Power iteration with two-sided bounds for atoms coupled to cavities on a triangle with a tail

The bonds ⟨ij⟩ are 1–2, 1–3, 2–3, 3–4. N bosonic excitations hop by −Σ t(bᵢ†bⱼ + bⱼ†bᵢ). On site 4 a two-level atom holds at most one, at energy δ, and elsewhere a cavity holds any number, at energy 0. Enclose the lowest eigenvalue E₀ for
  (a) N = 2; t = 3 on 3–4 and 2 elsewhere; δ = −2
  (b) N = 2; t = 1; δ = 1
  (c) N = 2; t = 1; δ = −1

Bounds are rounded outwards (lower ones down, upper ones up). Percentages come from the rounded numbers as printed.

(a) Use the symmetric wavefunction ψ of the N positions, labelled by the sites' occupations. A hop from a site with n bosons then carries a factor n. No off-diagonal element is positive, so by Perron–Frobenius some ground state is nonnegative and has every symmetry. Up to the site permutation (1 2), the amplitudes (with their weights) are ψ₁ on 2000 (2), ψ₂ on 1100 (2), ψ₃ on 1010 (4), ψ₄ on 1001 (4), ψ₅ on 0020 (1), ψ₆ on 0011 (2). The weight w counts the configurations that share an amplitude, times N!/Π nᵢ!. H is symmetric for the squared norm Σ wψ², and ⟨H⟩ = Σ wψ(Hψ)/Σ wψ². On the amplitudes, H acts as
  (Hψ)₁ = −4ψ₂ − 4ψ₃
  (Hψ)₂ = −4ψ₁ − 4ψ₃
  (Hψ)₃ = −2ψ₁ − 2ψ₂ − 2ψ₃ − 3ψ₄ − 2ψ₅
  (Hψ)₄ = −3ψ₃ − 4ψ₄ − 2ψ₆
  (Hψ)₅ = −8ψ₃ − 6ψ₆
  (Hψ)₆ = −4ψ₄ − 3ψ₅ − 2ψ₆

For any positive ψ, E₀ lies between the least and the greatest ratio Hψ/ψ (Collatz–Wielandt), taken entry by entry. A well-chosen constant minus H amplifies the ground state. Apply −H repeatedly, removing common factors. Each row gives valid bounds, rounded outwards, with the first entry that sets each, and the best are kept:
ψ | Hψ | least ratio | greatest ratio
(1, 1, 1, 1, 1, 1) | (−8, −8, −11, −9, −14, −9) | −14.0000 (ψ₅) | −8.0000 (ψ₁)
(8, 8, 11, 9, 14, 9) | (−76, −76, −109, −87, −142, −96) | −10.6667 (ψ₆) | −9.5000 (ψ₁)
(76, 76, 109, 87, 142, 96) | (−740, −740, −1067, −867, −1448, −966) | −10.1972 (ψ₅) | −9.7368 (ψ₁)
The last ψ has ⟨H⟩ = (−112480 − 112480 − 465212 − 301716 − 205616 − 185472)/(11552 + 11552 + 47524 + 30276 + 20164 + 18432) ≤ −9.9138.

Hence −10.1972 ≤ E₀ ≤ −9.9138, a gap of 3.6% of the trial energy's depth below the best unsymmetrized configuration (at −2). Numerically (uncertified) E₀ ≈ −9.9184, so the lower bound has 98% of the slack.

(b) Now
  (Hψ)₁ = −2ψ₂ − 2ψ₃
  (Hψ)₂ = −2ψ₁ − 2ψ₃
  (Hψ)₃ = −ψ₁ − ψ₂ − ψ₃ − ψ₄ − ψ₅
  (Hψ)₄ = −ψ₃ − ψ₆
  (Hψ)₅ = −4ψ₃ − 2ψ₆
  (Hψ)₆ = −2ψ₄ − ψ₅ + ψ₆

Apply −H repeatedly:
ψ | Hψ | least ratio | greatest ratio
(1, 1, 1, 1, 1, 1) | (−4, −4, −5, −2, −6, −2) | −6.0000 (ψ₅) | −2.0000 (ψ₄)
(4, 4, 5, 2, 6, 2) | (−18, −18, −21, −7, −24, −8) | −4.5000 (ψ₁) | −3.5000 (ψ₄)
(18, 18, 21, 7, 24, 8) | (−78, −78, −88, −29, −100, −30) | −4.3334 (ψ₁) | −3.7500 (ψ₆)
(78, 78, 88, 29, 100, 30) | (−332, −332, −373, −118, −412, −128) | −4.2667 (ψ₆) | −4.0689 (ψ₄)
(332, 332, 373, 118, 412, 128) | (−1410, −1410, −1567, −501, −1748, −520) | −4.2470 (ψ₁) | −4.0625 (ψ₆)
The last ψ has ⟨H⟩ = −5300212/1255620 ≤ −4.2211.

Hence −4.2470 ≤ E₀ ≤ −4.2211, a gap of 0.61% of the trial energy's depth below the best unsymmetrized configuration (at 0). Numerically E₀ ≈ −4.2214, so the lower bound has 99% of the slack.

(c) Now
  (Hψ)₁ = −2ψ₂ − 2ψ₃
  (Hψ)₂ = −2ψ₁ − 2ψ₃
  (Hψ)₃ = −ψ₁ − ψ₂ − ψ₃ − ψ₄ − ψ₅
  (Hψ)₄ = −ψ₃ − 2ψ₄ − ψ₆
  (Hψ)₅ = −4ψ₃ − 2ψ₆
  (Hψ)₆ = −2ψ₄ − ψ₅ − ψ₆

Apply −H repeatedly:
ψ | Hψ | least ratio | greatest ratio
(1, 1, 1, 1, 1, 1) | (−4, −4, −5, −4, −6, −4) | −6.0000 (ψ₅) | −4.0000 (ψ₁)
(4, 4, 5, 4, 6, 4) | (−18, −18, −23, −17, −28, −18) | −4.6667 (ψ₅) | −4.2500 (ψ₄)
(18, 18, 23, 17, 28, 18) | (−82, −82, −104, −75, −128, −80) | −4.5715 (ψ₅) | −4.4117 (ψ₄)
(82, 82, 104, 75, 128, 80) | (−372, −372, −471, −334, −576, −358) | −4.5366 (ψ₁) | −4.4533 (ψ₄)
(372, 372, 471, 334, 576, 358) | (−1686, −1686, −2125, −1497, −2600, −1602) | −4.5323 (ψ₁) | −4.4748 (ψ₆)
The last ψ has ⟨H⟩ = −11156892/2475228 ≤ −4.5074.

Hence −4.5323 ≤ E₀ ≤ −4.5074, a gap of 0.71% of the trial energy's depth below the best unsymmetrized configuration (at −1). Numerically E₀ ≈ −4.5076, so the lower bound has over 99% of the slack.